Three-index conditions on a few orbitals: quartet CoF₂, (13e, 9o)

The model geometry, chosen for the quartet, is linear, with these bond lengths in Å: each Co–F 1.72. H is the Coulomb Hamiltonian of 13 electrons in the 9 natural orbitals of a ⁴Ag CASSCF/cc-pVDZ solution, with 16 inner orbitals (5 ag, 5 b₁u, 3 b₂u, 3 b₃u) kept full. This finite model is defined by its integrals in double precision, and its lower bounds say nothing about the continuum.

Orbitals (D2h labels; main atomic weights):
1 (ag): Co 3dδ
2 (ag): σ(Co–F); F 2p 88%
3 (b₂g), 4 (b₃g): π(Co–F); F 2p 95%
5 (ag): Co 3dσ
6 (b₂g), 7 (b₃g): Co 3dπ
8 (b₁g): Co 3dδ
9 (ag): σ on Co; Co 4s 57%, non-valence 31%

The determinant Φ with occupations |222221110⟩ and unpaired spins up lies at −1580.3872 hartree. E is H's lowest quartet eigenvalue, in millihartree (mEh) from there, and −E will be called the correlation energy. On which orbitals must T1 and T2′ be imposed to mend the DQG lower bound?

Energy bounds are rounded outwards (lower ones down, upper ones up). The gaps and percentages that follow come from the printed numbers.

⟨H⟩ is linear in the one- and two-electron density matrices (the moments), so its minimum under conditions that every state obeys is a lower bound, here certified in interval arithmetic. The minimizing moments are called the optimum. With annihilators a, occupations n = a†a and their total N, ⟨B†B⟩ ≥ 0 for any linear combination B of monomials aa (D), a†a† (Q) or a†a (G). For aaa (T1) or a†aa (T2), the three-electron terms cancel in ⟨B†B + BB†⟩ ≥ 0. T2′ is ⟨B†B + CC†⟩ ≥ 0, where C is of type a†aa and B adds single annihilators to it. The moments are averaged over the quartet (Ψ's below, too), and obey the sum rules ⟨S²⟩ = 15/4 and ⟨X(N − 13)⟩ = 0 for X = 1 or a†a.

Full CI (240 ⁴Ag functions) gives a state Ψ with the leading weights |222221110⟩ 0.983, |222201112⟩ 0.0093, |222211111⟩ 0.0039, |221212111⟩ 0.0014, |222111211⟩ 0.0014, |202221112⟩ 0.00021 and occupations 2.000, 1.999, 1.998, 1.998, 1.975, 1.002, 1.002, 1.000, 0.026. Another quartet lies only about 6.2 mEh higher, so an optimum may resemble a mixture of states more than Ψ. Ψ proves E ≤ −21.557 and is numerically exact, so a lower bound's gap to that is its own slack. DQG gives E ≥ −45.6 in 0.3 s, a gap of 24.043 mEh, or 112% of the correlation energy.

Restricted to k orbitals, T1 and T2′ are matrices with one row for each operator, or k(2k² − k + 1) spin-adapted rows. The DQG optimum, with (uncertified) occupations 1.511, 1.981, 1.996, 1.996, 1.529, 1.264, 1.264, 1.430, 0.028, violates them by over 10⁻⁵ on 5 of the 36 pairs, 25 of the 84 triples and 61 of the 126 quadruples of orbitals. An eigenvalue is the least value of a condition's mean square over B with coefficients of norm 1. Each line below adds the conditions on one of the most violated sets to DQG, or on all sets of a size at once, as separate matrices.
orbitals | rows | lowest eigenvalue | E ≥ | DQG gap closed
{1,9} | 14 | −0.0057 | −45.6 | 0%
{5,9} | 14 | −0.0047 | −45.1 | 2.1%
{1,2,9} | 48 | −0.0082 | −45.5 | 0.4%
{1,5,9} | 48 | −0.0069 | −44.9 | 2.9%
{1,6,9} | 48 | −0.0059 | −45.4 | 0.8%
{1,6,7,8} | 116 | −0.051 | −44.8 | 3.3%
{1,5,6,8} | 116 | −0.012 | −45.2 | 1.7%
{1,5,7,8} | 116 | −0.012 | −45.2 | 1.7%
{1,5,6,7} | 116 | −0.010 | −45.1 | 2.1%
all pairs | 504 | – | −45.0 | 2.5%
all triples | 4032 | – | −43.5 | 8.7%

Now grow the best of those quadruples, 1 [Co 3dδ], 6, 7 [Co 3dπ] and 8 [Co 3dδ], by adding each time the orbital that exposes the lowest eigenvalue. With 116 rows on {1,6,7,8} (0.4 s), E ≥ −44.8: 3.3% of the DQG gap is closed.

Adding orbital 2, 3, 4, 5 or 9 would expose an eigenvalue of −0.012, −0.012, −0.012, −0.094 or −0.0061, so 5 [Co 3dσ] is next. The previous optimum violates T2′ on the enlarged set. Take B₁ = a†₆↓a₇↓a₁↑, B₂ = a†₆↑a₇↑a₁↑, B₃ = a†₅↓a₈↓a₁↑ and B₄ = a†₅↑a₈↑a₁↑ (braces are anticommutators).
rounded mean of | Ψ | optimum
{B₁†, B₁} = n₁↑(1−n₆↓)n₇↓ + (1−n₁↑)n₆↓(1−n₇↓) = n₆↓ − n₁↑n₆↓ + n₁↑n₇↓ − n₆↓n₇↓ | 0.1669 | 0.1761
{B₂†, B₂} = n₁↑(1−n₆↑)n₇↑ + (1−n₁↑)n₆↑(1−n₇↑) | 0.1669 | 0.1761
{B₃†, B₃} = n₁↑(1−n₅↓)n₈↓ + (1−n₁↑)n₅↓(1−n₈↓) | 0.0067 | 0.1014
{B₄†, B₄} = n₁↑(1−n₅↑)n₈↑ + (1−n₁↑)n₅↑(1−n₈↑) | 0.0067 | 0.0580
{B₁†, B₂} = −[n₁↑ + (1−n₁↑)]a†₆↑a†₇↓a₇↑a₆↓ = −a†₆↑a†₇↓a₇↑a₆↓ | −0.1661 | −0.0938
{B₁†, B₃} = −[n₁↑ + (1−n₁↑)]a†₅↓a†₇↓a₈↓a₆↓ = −a†₅↓a†₇↓a₈↓a₆↓ | 0.0000 | −0.0303
{B₁†, B₄} = −[n₁↑ + (1−n₁↑)]a†₅↑a†₇↓a₈↑a₆↓ = −a†₅↑a†₇↓a₈↑a₆↓ | 0.0000 | −0.0153
{B₂†, B₃} = −[n₁↑ + (1−n₁↑)]a†₅↓a†₇↑a₈↓a₆↑ = −a†₅↓a†₇↑a₈↓a₆↑ | 0.0000 | −0.0153
{B₂†, B₄} = −[n₁↑ + (1−n₁↑)]a†₅↑a†₇↑a₈↑a₆↑ = −a†₅↑a†₇↑a₈↑a₆↑ | 0.0000 | −0.0303
{B₃†, B₄} = −[n₁↑ + (1−n₁↑)]a†₅↑a†₈↓a₈↑a₅↓ = −a†₅↑a†₈↓a₈↑a₅↓ | 0.0005 | −0.0541
For B = 2B₁ + 2B₂ + 3B₃ + 4B₄, the last column gives ⟨B†B + BB†⟩ = 4×0.1761 + 4×0.1761 + 9×0.1014 + 16×0.0580 − 8×0.0938 − 12×0.0303 − 16×0.0153 − 12×0.0153 − 16×0.0303 − 24×0.0541 = −0.0762, against 0.1859 in Ψ. With 230 rows on {1,5,6,7,8} (0.6 s), E ≥ −33.36: 51% of the DQG gap is closed.

Adding orbital 2, 3, 4 or 9 would expose an eigenvalue of −0.0031, −0.0026, −0.0026 or −0.013, so 9 [σ on Co] is next. The previous optimum violates T1 on the enlarged set. Take B₁ = a₉↑a₅↓a₁↑ and B₂ = a₉↑a₅↑a₁↓.
rounded mean of | Ψ | optimum
{B₁†, B₁} = n₁↑n₅↓n₉↑ + (1−n₁↑)(1−n₅↓)(1−n₉↑) = 1 − n₁↑ − n₅↓ − n₉↑ + n₁↑n₅↓ + n₁↑n₉↑ + n₅↓n₉↑ | 0.002 | 0.015
{B₂†, B₂} = n₁↓n₅↑n₉↑ + (1−n₁↓)(1−n₅↑)(1−n₉↑) | 0.002 | 0.010
{B₁†, B₂} = [n₉↑ + (1−n₉↑)]a†₁↑a†₅↓a₅↑a₁↓ = a†₁↑a†₅↓a₅↑a₁↓ | 0.000 | 0.021
In the last column the cross term's size exceeds the Cauchy–Schwarz limit √(0.015×0.010) = 0.012. For B = B₁ − B₂, ⟨B†B + BB†⟩ = 0.015 + 0.010 − 2×0.021 = −0.017, against 0.004 in Ψ.
The previous optimum violates T2′ on the enlarged set. For B = a†₉↓a₉↑a₆↑, {B†, B} = n₆↑n₉↑(1−n₉↓) + (1−n₆↑)(1−n₉↑)n₉↓ = n₉↓ + n₆↑n₉↑ − n₆↑n₉↓ − n₉↑n₉↓ has the mean 0.003 in Ψ, but −0.003 in that optimum. With 402 rows on {1,5,6,7,8,9} (0.8 s), E ≥ −29.87: 65% of the DQG gap is closed.

Adding orbital 2, 3 or 4 would expose an eigenvalue of −0.0054, −0.0040 or −0.0040, so 2 [σ(Co–F)] is next. The previous optimum violates T1 on the enlarged set. For B = a₉↑a₅↑a₂↓, {B†, B} = n₂↓n₅↑n₉↑ + (1−n₂↓)(1−n₅↑)(1−n₉↑) = 1 − n₂↓ − n₅↑ − n₉↑ + n₂↓n₅↑ + n₂↓n₉↑ + n₅↑n₉↑ has the mean 0.0017 in Ψ, but −0.0012 in that optimum.
The previous optimum violates T2′ on the enlarged set. Take B₁ = a†₈↓a₉↑a₈↑, B₂ = a†₉↓a₉↑a₂↑ and B₃ = a†₉↓a₉↑a₅↑.
rounded mean of | Ψ | optimum
{B₁†, B₁} = n₈↑(1−n₈↓)n₉↑ + (1−n₈↑)n₈↓(1−n₉↑) = n₈↓ − n₈↑n₈↓ + n₈↑n₉↑ − n₈↓n₉↑ | 0.49931 | 0.34233
{B₂†, B₂} = n₂↑n₉↑(1−n₉↓) + (1−n₂↑)(1−n₉↑)n₉↓ | 0.00341 | 0.00383
{B₃†, B₃} = n₅↑n₉↑(1−n₉↓) + (1−n₅↑)(1−n₉↑)n₉↓ | 0.00280 | 0.00146
{B₁†, B₂} = −[n₉↑ + (1−n₉↑)]a†₈↑a†₉↓a₈↓a₂↑ = −a†₈↑a†₉↓a₈↓a₂↑ | −0.00210 | −0.01890
{B₁†, B₃} = −[n₉↑ + (1−n₉↑)]a†₈↑a†₉↓a₈↓a₅↑ = −a†₈↑a†₉↓a₈↓a₅↑ | 0.02165 | 0.01459
{B₂†, B₃} = [n₉↑(1−n₉↓) − (1−n₉↑)n₉↓]a†₂↑a₅↑ = (n₉↑ − n₉↓)a†₂↑a₅↑ | 0.00040 | 0.00129
For B = B₁ + 6B₂ − 10B₃, the last column gives ⟨B†B + BB†⟩ = 0.34233 + 36×0.00383 + 100×0.00146 − 12×0.01890 − 20×0.01459 − 120×0.00129 = −0.04719, against 0.39587 in Ψ. With 644 rows on {1,2,5,6,7,8,9} (1.5 s), E ≥ −27.00: 77% of the DQG gap is closed.

Adding orbital 3 or 4 would expose an eigenvalue of −0.0045 or −0.0045, so 3 [π(Co–F)] is next. The previous optimum violates T1 on the enlarged set. Take B₁ = a₆↑a₅↓a₅↑, B₂ = a₉↑a₆↑a₅↓, B₃ = a₉↑a₆↓a₅↑ and B₄ = a₉↑a₅↑a₃↓.
rounded mean of | Ψ | optimum
{B₁†, B₁} = n₅↑n₅↓n₆↑ + (1−n₅↑)(1−n₅↓)(1−n₆↑) = 1 − n₅↑ − n₅↓ − n₆↑ + n₅↑n₅↓ + n₅↑n₆↑ + n₅↓n₆↑ | 0.49676 | 0.35998
{B₂†, B₂} = n₅↓n₆↑n₉↑ + (1−n₅↓)(1−n₆↑)(1−n₉↑) | 0.00234 | 0.03145
{B₃†, B₃} = n₅↑n₆↓n₉↑ + (1−n₅↑)(1−n₆↓)(1−n₉↑) | 0.00201 | 0.02971
{B₄†, B₄} = n₃↓n₅↑n₉↑ + (1−n₃↓)(1−n₅↑)(1−n₉↑) | 0.00186 | 0.00134
{B₁†, B₂} = [n₅↓n₆↑ − (1−n₅↓)(1−n₆↑)]a†₅↑a₉↑ = −(1 − n₅↓ − n₆↑)a†₅↑a₉↑ | 0.00995 | 0.00330
{B₁†, B₃} = [n₅↑ + (1−n₅↑)]a†₅↓a†₆↑a₉↑a₆↓ = a†₅↓a†₆↑a₉↑a₆↓ | −0.02008 | −0.01772
{B₁†, B₄} = −[n₅↑ + (1−n₅↑)]a†₅↓a†₆↑a₉↑a₃↓ = −a†₅↓a†₆↑a₉↑a₃↓ | 0.00000 | 0.00030
{B₂†, B₃} = [n₉↑ + (1−n₉↑)]a†₅↓a†₆↑a₆↓a₅↑ = a†₅↓a†₆↑a₆↓a₅↑ | −0.00033 | 0.02913
{B₂†, B₄} = [n₉↑ + (1−n₉↑)]a†₅↓a†₆↑a₅↑a₃↓ = a†₅↓a†₆↑a₅↑a₃↓ | 0.00048 | 0.00066
{B₃†, B₄} = −[n₅↑n₉↑ − (1−n₅↑)(1−n₉↑)]a†₆↓a₃↓ = (1 − n₅↑ − n₉↑)a†₆↓a₃↓ | −0.00001 | −0.00141
For B = B₁ − 11B₂ + 11B₃ + 13B₄, the last column gives ⟨B†B + BB†⟩ = 0.35998 + 121×0.03145 + 121×0.02971 + 169×0.00134 − 22×0.00330 − 22×0.01772 + 26×0.00030 − 242×0.02913 − 286×0.00066 − 286×0.00141 = −0.10932, against 0.61651 in Ψ.
The previous optimum violates T2′ on the enlarged set. Take B₁ = a†₈↓a₁↓a₁↑, B₂ = a†₃↓a₇↓a₁↑ and B₃ = a†₃↓a₇↑a₁↓.
rounded mean of | Ψ | optimum
{B₁†, B₁} = n₁↑n₁↓(1−n₈↓) + (1−n₁↑)(1−n₁↓)n₈↓ = n₈↓ + n₁↑n₁↓ − n₁↑n₈↓ − n₁↓n₈↓ | 0.49988 | 0.34918
{B₂†, B₂} = n₁↑(1−n₃↓)n₇↓ + (1−n₁↑)n₃↓(1−n₇↓) | 0.00048 | 0.03067
{B₃†, B₃} = n₁↓(1−n₃↓)n₇↑ + (1−n₁↓)n₃↓(1−n₇↑) | 0.00072 | 0.03023
{B₁†, B₂} = −[n₁↑ + (1−n₁↑)]a†₁↓a†₃↓a₈↓a₇↓ = −a†₁↓a†₃↓a₈↓a₇↓ | 0.00184 | 0.01152
{B₁†, B₃} = [n₁↓ + (1−n₁↓)]a†₁↑a†₃↓a₈↓a₇↑ = a†₁↑a†₃↓a₈↓a₇↑ | −0.00092 | −0.00573
{B₂†, B₃} = [(1−n₃↓) + n₃↓]a†₁↑a†₇↓a₇↑a₁↓ = a†₁↑a†₇↓a₇↑a₁↓ | 0.00001 | 0.03009
For B = B₁ − 17B₂ + 17B₃, the last column gives ⟨B†B + BB†⟩ = 0.34918 + 289×0.03067 + 289×0.03023 − 34×0.01152 − 34×0.00573 − 578×0.03009 = −0.02924, against 0.74706 in Ψ. With 968 rows on {1,2,3,5,6,7,8,9} (2.9 s), E ≥ −25.68: 83% of the DQG gap is closed.

Orbital 4 [π(Co–F)] comes last. With 1,386 rows on {1,2,3,4,5,6,7,8,9} (5.6 s), E ≥ −23.490: 92% of the DQG gap is closed, and 1.933 mEh (9.0% of the correlation energy) is left.

So 5 of the 9 orbitals, with 17% of the rows, bring 55% of what all 9 gain.